Charge transfer with five strictly correlated electrons on 9 sites of a face-centred cubic lattice

A finite lattice model has five electrons, at most one per site. With coordinates in units of 1/√2, the sites are A (0,0,0), B (0,1,1), C (2,1,1), D (1,2,1), E (2,0,2), F (1,1,2), G (3,1,2), H (0,2,2), J (2,2,2). The Coulomb pair energy 36/r is rounded to w = 36, 25, 21, 18, 16, 15, 14 at squared distances r² = 1, 2, 3, 4, 5, 6, 7. For 0 ≤ x ≤ 0.9 the mean occupations are ρ = A 0.65, B 0.7, C 0.3, D 0.6, E 0.45, F 0.1 + x, G 1 − x, H 0.3, J 0.9. A plan is a mixture of configurations (lists of occupied sites) with these means, and V(x) is the least mean repulsion of any plan.

The pair energies are
   B  C  D  E  F  G  H  J
A 36 21 21 18 21 14 18 15
B    25 36 21 36 16 36 21
C       36 36 36 36 21 36
D          21 36 21 36 36
E             36 36 18 25
F                25 36 36
G                   16 36
H                      25

Lower bounds. For a potential u on the sites, let c be the least of repulsion minus summed u over the 126 configurations. Averaging over a plan gives V(x) ≥ c + Σ u_i ρ_i(x), a line of slope u_F − u_G. Each u below is optimal at the stated x, and a configuration that attains c is in brackets.
1. At x = 0, u = (0, 30, 38, 34, 17, 38, 22, 12, 32) has c = 256 − 122 = 134 (ABCGJ) and Σuρ = 118.65 + 16x, so V ≥ 252.65 + 16x.
2. At x = 0.9, u = (0, 40, 28, 39, 10, 54, 1, 22, 33) has c = 283 − 155 = 128 (ABCFJ) and Σuρ = 107 + 53x, so V ≥ 235 + 53x.
3. Lines 1 and 2 cross at x ≈ 0.48, where u = (0, 38, 37, 43, 14, 53, 10, 20, 37) has c = 283 − 165 = 118 (ABCFJ) and Σuρ = 124.4 + 43x, so V ≥ 242.4 + 43x.
4. Lines 1 and 3 cross at x ≈ 0.38, where u = (0, 32.5, 37.5, 37.5, 17, 41.5, 19, 14, 31.5) has c = 250 − 118.5 = 131.5 (ABDEJ) and Σuρ = 119.85 + 22.5x, so V ≥ 251.35 + 22.5x.
5. Lines 2 and 3 cross at x = 0.74, where u = (0, 39, 36, 43, 14, 54, 9, 21, 37) has c = 283 − 166 = 117 (ABCFJ) and Σuρ = 124.2 + 45x, so V ≥ 241.2 + 45x.
6. Lines 1 and 4 cross at x = 0.2, where u = (0, 31, 38, 36, 17, 40, 20, 13, 32) has c = 252 − 119 = 133 (ABDGJ) and Σuρ = 119.05 + 20x, so V ≥ 252.05 + 20x.
7. Lines 3 and 4 cross at x ≈ 0.44, where u = (0, 38, 41, 43, 17, 47, 19, 16, 37) has c = 250 − 135 = 115 (ABDEJ) and Σuρ = 134.15 + 28x, so V ≥ 249.15 + 28x.
8. Lines 2 and 5 cross at x ≈ 0.78, where u = (0, 43, 32, 43, 10, 54, 5, 25, 37) has c = 283 − 166 = 117 (ABCFJ) and Σuρ = 121.2 + 49x, so V ≥ 238.2 + 49x.
9. Lines 1 and 6 cross at x = 0.15, where u = (0, 31, 38, 36, 17, 40, 21, 14, 33) has c = 252 − 121 = 131 (ABDGJ) and Σuρ = 121.25 + 19x, so V ≥ 252.25 + 19x.
10. Lines 4 and 6 cross at x = 0.28, where u = (0, 31, 37.5, 36, 17, 40, 19, 12.5, 31.5) has c = 250 − 115.5 = 134.5 (ABDEJ) and Σuρ = 117.3 + 21x, so V ≥ 251.8 + 21x.
11. Lines 1 and 9 cross at x ≈ 0.13, where u = (0, 30, 38, 35, 17, 39, 22, 13, 33) has c = 252 − 120 = 132 (ABDGJ) and Σuρ = 120.55 + 17x, so V ≥ 252.55 + 17x.

Upper bounds. At both ends, and wherever the highest line changes, a plan attains it:
x = 0: 0.35 BDEGJ + 0.2 ACGHJ + 0.15 ABDGJ + 0.1 ABCGJ + 0.1 ABFGJ + 0.1 ADEGH costs 0.35·269 + 0.2·238 + 0.15·252 + 0.1·256 + 0.1·256 + 0.1·219 = 252.65.
Lines 1 and 11, x = 0.1: 0.35 BDEGJ + 0.2 ABFGJ + 0.15 ABDGJ + 0.1 ACDGH + 0.1 ACEHJ + 0.1 ACGHJ costs 0.35·269 + 0.2·256 + 0.15·252 + 0.1·240 + 0.1·233 + 0.1·238 = 254.25.
Lines 11 and 9, x = 0.3/2 = 0.15: 0.3 BDEGJ + 0.2 ABFGJ + 0.15 ABDGJ + 0.15 ACEHJ + 0.1 ACDGH + 0.05 ADFGJ + 0.05 BCGHJ costs 0.3·269 + 0.2·256 + 0.15·252 + 0.15·233 + 0.1·240 + 0.05·261 + 0.05·268 = 255.1.
Lines 9 and 6, x = 0.2: 0.25 BDEGJ + 0.2 ABFGJ + 0.15 ABDGJ + 0.1 ACDGH + 0.1 ACEHJ + 0.1 ADFGJ + 0.1 BCEHJ costs 0.25·269 + 0.2·256 + 0.15·252 + 0.1·240 + 0.1·233 + 0.1·261 + 0.1·264 = 256.05.
Lines 6 and 10, x = 0.25: 0.2 ABDGJ + 0.2 BCEHJ + 0.15 ABFGJ + 0.15 ADFGJ + 0.15 BDEGJ + 0.05 ACDFG + 0.05 ACEHJ + 0.05 ADEGH costs 0.2·252 + 0.2·264 + 0.15·256 + 0.15·261 + 0.15·269 + 0.05·267 + 0.05·233 + 0.05·219 = 257.05.
Lines 10 and 4, x = 0.45/1.5 = 0.3: 0.25 BCEHJ + 0.2 ADFGJ + 0.15 ABDGJ + 0.15 ABFGJ + 0.1 BDEGJ + 0.05 ABDEJ + 0.05 ACDFG + 0.05 ADEGH costs 0.25·264 + 0.2·261 + 0.15·252 + 0.15·256 + 0.1·269 + 0.05·250 + 0.05·267 + 0.05·219 = 258.1.
Lines 4 and 7, x = 2.2/5.5 = 0.4: 0.3 ADFGJ + 0.3 BCEHJ + 0.1 ABDEJ + 0.1 ABDFG + 0.1 ABFGJ + 0.05 ABDGJ + 0.05 BDEGJ costs 0.3·261 + 0.3·264 + 0.1·250 + 0.1·262 + 0.1·256 + 0.05·252 + 0.05·269 = 260.35.
Lines 7 and 3, x = 6.75/15 = 0.45: 0.3 ADFGJ + 0.3 BCEHJ + 0.15 ABDEJ + 0.1 ABDFG + 0.1 ABFGJ + 0.05 BDFGJ costs 0.3·261 + 0.3·264 + 0.15·250 + 0.1·262 + 0.1·256 + 0.05·299 = 261.75.
Lines 3 and 5, x = 1.2/2 = 0.6: 0.2 BDFGJ + 0.15 ABDEJ + 0.15 ADEFJ + 0.15 BCEHJ + 0.1 ABCFJ + 0.1 ABFGJ + 0.1 ADFGH + 0.05 ACFHJ costs 0.2·299 + 0.15·250 + 0.15·265 + 0.15·264 + 0.1·283 + 0.1·256 + 0.1·244 + 0.05·265 = 268.2.
Lines 5 and 8, x = 3/4 = 0.75: 0.3 BDEFJ + 0.2 ACFHJ + 0.15 ABDEJ + 0.1 ABCFJ + 0.1 ABFGJ + 0.1 ADFGH + 0.05 BDFGJ costs 0.3·304 + 0.2·265 + 0.15·250 + 0.1·283 + 0.1·256 + 0.1·244 + 0.05·299 = 274.95.
Lines 8 and 2, x = 3.2/4 = 0.8: 0.35 BDEFJ + 0.2 ACFHJ + 0.1 ABCFJ + 0.1 ABDEJ + 0.1 ABFGJ + 0.1 ADFGH + 0.05 ABDFJ costs 0.35·304 + 0.2·265 + 0.1·283 + 0.1·250 + 0.1·256 + 0.1·244 + 0.05·294 = 277.4.
x = 0.9: 0.35 BDEFJ + 0.2 ACFHJ + 0.15 ABDFJ + 0.1 ABCFJ + 0.1 ABEFJ + 0.1 ADFGH costs 0.35·304 + 0.2·265 + 0.15·294 + 0.1·283 + 0.1·265 + 0.1·244 = 282.7.
Mixing neighbouring plans attains it in between, so V is exact throughout. Its greatest sag below its end-to-end chord is 5.93, and relative to that the largest gap was 44% with 2 lines, 20% with 3, 4.7% with 4, 3.4% with 5 or 6, 1.7% with 7, 0.84% with 8 and 0.56% with 9 or 10.

At a kink two potentials are optimal, so their difference stops a combination of counts n from fluctuating:
x | slope | in every optimal plan
0.1 | 16 → 17 | n(DFHJ) = 2
0.15 | 17 → 19 | n(BDFH) − n(G) = 1
0.2 | 19 → 20 | n(GHJ) = 2
0.25 | 20 → 21 | 2n(G) + n(CHJ) = 3
0.3 | 21 → 22.5 | n(BDFH) = 2
0.4 | 22.5 → 28 | 11n(AEG) + 7n(H) + 4n(C) = 22, and also n(ACEG) = 2
0.45 | 28 → 43 | 6n(F) + 4n(H) − 3n(E) − 4n(C) − 9n(G) = −3, and also n(EF) = 1
0.6 | 43 → 45 | n(BFH) − n(CG) = 1
0.75 | 45 → 49 | n(BH) − n(CEG) = 0
0.8 | 49 → 53 | 4n(AEF) + n(BH) = 9
For any bias b between 28 and 43, V(x) − bx is least at x = 0.45.